Density-matrix conditions for a C₁₂H₁₂ non-Kekulé diradical with one square in the Hubbard model

The molecule is C₁₂H₁₂, with the SMILES [CH2]C=C1C=C(C=C)C1=CC([CH2])=C. Its 12 carbons, numbered in that order, have one π orbital each, and the 12 bonds are 1–2–…–7, 8–9–10–11, 3–8, 5–8 and 10–12. The Hamiltonian is H = −t Σ hᵢⱼ + U Σ nᵢ↑nᵢ↓, where hᵢⱼ = Σσ (c†ᵢσ cⱼσ + h.c.) hops along a bond. Here t = 1 and U = 2, so energies are in units of t.

We bound E₀, the lowest energy of this finite lattice model with 12 π electrons and any spin, by minimizing ⟨H⟩ under conditions that every two-electron density matrix obeys. The dual solutions are verified in interval arithmetic.

Bounds are rounded outwards (lower ones down, upper ones up, after a tiny safety margin that can shift even round values). Gaps, gains and their percentages come from the printed numbers.

The Hückel levels are ±2.412, ±1.749, ±1.414, ±0.929, ±0.510 and 0 (twice), so 12 free electrons leave an open shell, with two in the two orbitals at 0. The best determinant found, with Sᶻ = 1, gives E₀ ≤ −8.709 and a Lanczos vector of spin 1 over 853,776 determinants gives E₀ ≤ −9.377, a correlation energy of 0.668.

Averaged over spin rotations and the four permutations of the atoms that preserve H, the one- and two-electron density matrices have 2169 distinct entries, which fix ⟨H⟩ and are tied by ⟨Σnᵢ⟩ = 12 and ⟨c†c(Σnᵢ − 12)⟩ = 0. Condition D asks for ⟨A†A⟩ ≥ 0 for every combination A of products cc, which gives blocks of 78 singlet and 66 triplet pairs. Alone, it lets all 66 electron pairs take the ground state of two electrons with the one-body terms divided by 11. That energy is at least −0.3907 for a singlet and −0.3783 for a triplet, so E₀ ≥ 66×(−0.3907) = −25.7862. This puts 10.36 electrons in one orbital.

Q does the same for c†c†, and G for c†c less a constant, with 144 charge and 144 spin operators. T1 and T2 ask for ⟨A†A + AA†⟩ ≥ 0 with A made of ccc or of c†cc, in which three-electron terms cancel. Here their terms lie on at most two atoms or on one of the 16 connected triples. Symmetry splits the blocks further.

conditions | largest block | seconds | E₀ ≥ | gap/correlation energy
DQ | 43 | 5.4 | −11.191 | 272%
DG | 74 | 16 | −9.658 | 42%
DQG | 74 | 18 | −9.613 | 35%
DQG + T1 | 83 | 22 | −9.541 | 25%
DQG + T2 terms within a bond | 74 | 20 | −9.613 | 35%
DQG + T2 terms on any two atoms | 206 | 31 | −9.532 | 23%
DQG + T1 + T2 | 257 | 54 | −9.478 | 15%

The optima found violate the missing conditions by these lowest eigenvalues, for A with a unit vector of coefficients over distinct products of spin orbitals.

optimum | Q (singlet, triplet) | G (charge, spin) | T1 (spin ½, 3/2) | T2 (spin ½, 3/2)
D | −4.7, −4.7 | −15, −52 | −4.1, −3.1 | −29, −28
DQ | imposed | −0.52, −0.41 | −0.077, −0.037 | −0.47, −0.40
DG | −0.058, −0.0083 | imposed | −0.043, −0.019 | −0.063, −0.020
DQG | imposed | imposed | −0.010, −0.016 | −0.020, −0.017
DQG + T1 | imposed | imposed | imposed | −0.021, −0.011

A most violated T2 operator at the DQG optimum has 4%, 96% and 0% of its weight on one, two and three atoms. Of the 0.135 that T1 and T2 gain together, T1 alone brings 53% and T2 within bonds 0%. Taking one block out of DQG lowers its unrounded bound by 0.232 for G's spin block, 0.086 for G's charge block, 0.041 for D's singlets, 0.041 for Q's singlets, 0.001 for D's triplets and 0.001 for Q's triplets. Some of the uncertified optimal moments compare with the symmetry-averaged trial state's as follows.

moment | DQ | DQG | all five | trial state
⟨n₁↑n₁↓⟩ | 0.067 | 0.121 | 0.129 | 0.133
⟨n₂↑n₂↓⟩ | 0.081 | 0.162 | 0.168 | 0.170
⟨n₃↑n₃↓⟩ | 0.074 | 0.146 | 0.161 | 0.171
⟨n₄↑n₄↓⟩ | 0.088 | 0.142 | 0.150 | 0.163
⟨n₈↑n₈↓⟩ | 0.085 | 0.160 | 0.170 | 0.177
⟨h₁₂⟩ | 1.549 | 1.475 | 1.493 | 1.512
⟨h₂₃⟩ | 0.928 | 0.994 | 0.988 | 0.972
⟨h₃₄⟩ | 1.068 | 1.023 | 1.029 | 1.056
⟨h₃₈⟩ | 0.629 | 0.702 | 0.709 | 0.685
⟨h₈₉⟩ | 1.509 | 1.403 | 1.418 | 1.454
⟨S₁·S₂⟩ | −0.915 | −0.398 | −0.387 | −0.390
⟨S₂·S₃⟩ | −0.384 | −0.190 | −0.172 | −0.158
⟨S₃·S₄⟩ | −0.464 | −0.199 | −0.201 | −0.201
⟨S₃·S₈⟩ | −0.165 | −0.101 | −0.101 | −0.082
natural occupation 5 | 1.917 | 1.807 | 1.791 | 1.827
natural occupation 6 | 1.000 | 1.000 | 0.999 | 1.000
natural occupation 7 | 1.000 | 1.000 | 0.999 | 1.000
natural occupation 8 | 0.082 | 0.193 | 0.210 | 0.173

As U varies, the first three rungs give these lower bounds.

U | best determinant | trial spin | E₀ ≤ | DQ | DG | DQG | last gap/correlation energy
−4 | −29.112 | 0 | −30.499 | −264.001 | −31.129 | −31.020 | 38%
1 | −11.252 | 1 | −11.460 | −12.247 | −11.554 | −11.537 | 37%
2 | −8.709 | 1 | −9.377 | −11.191 | −9.658 | −9.613 | 35%
4 | −5.436 | 1 | −6.499 | −9.783 | −7.086 | −7.023 | 49%
8 | −2.923 | 1 | −3.783 | −8.071 | −4.482 | −4.431 | 75%
16 | −1.490 | 1 | −1.993 | −6.192 | −2.526 | −2.505 | 102%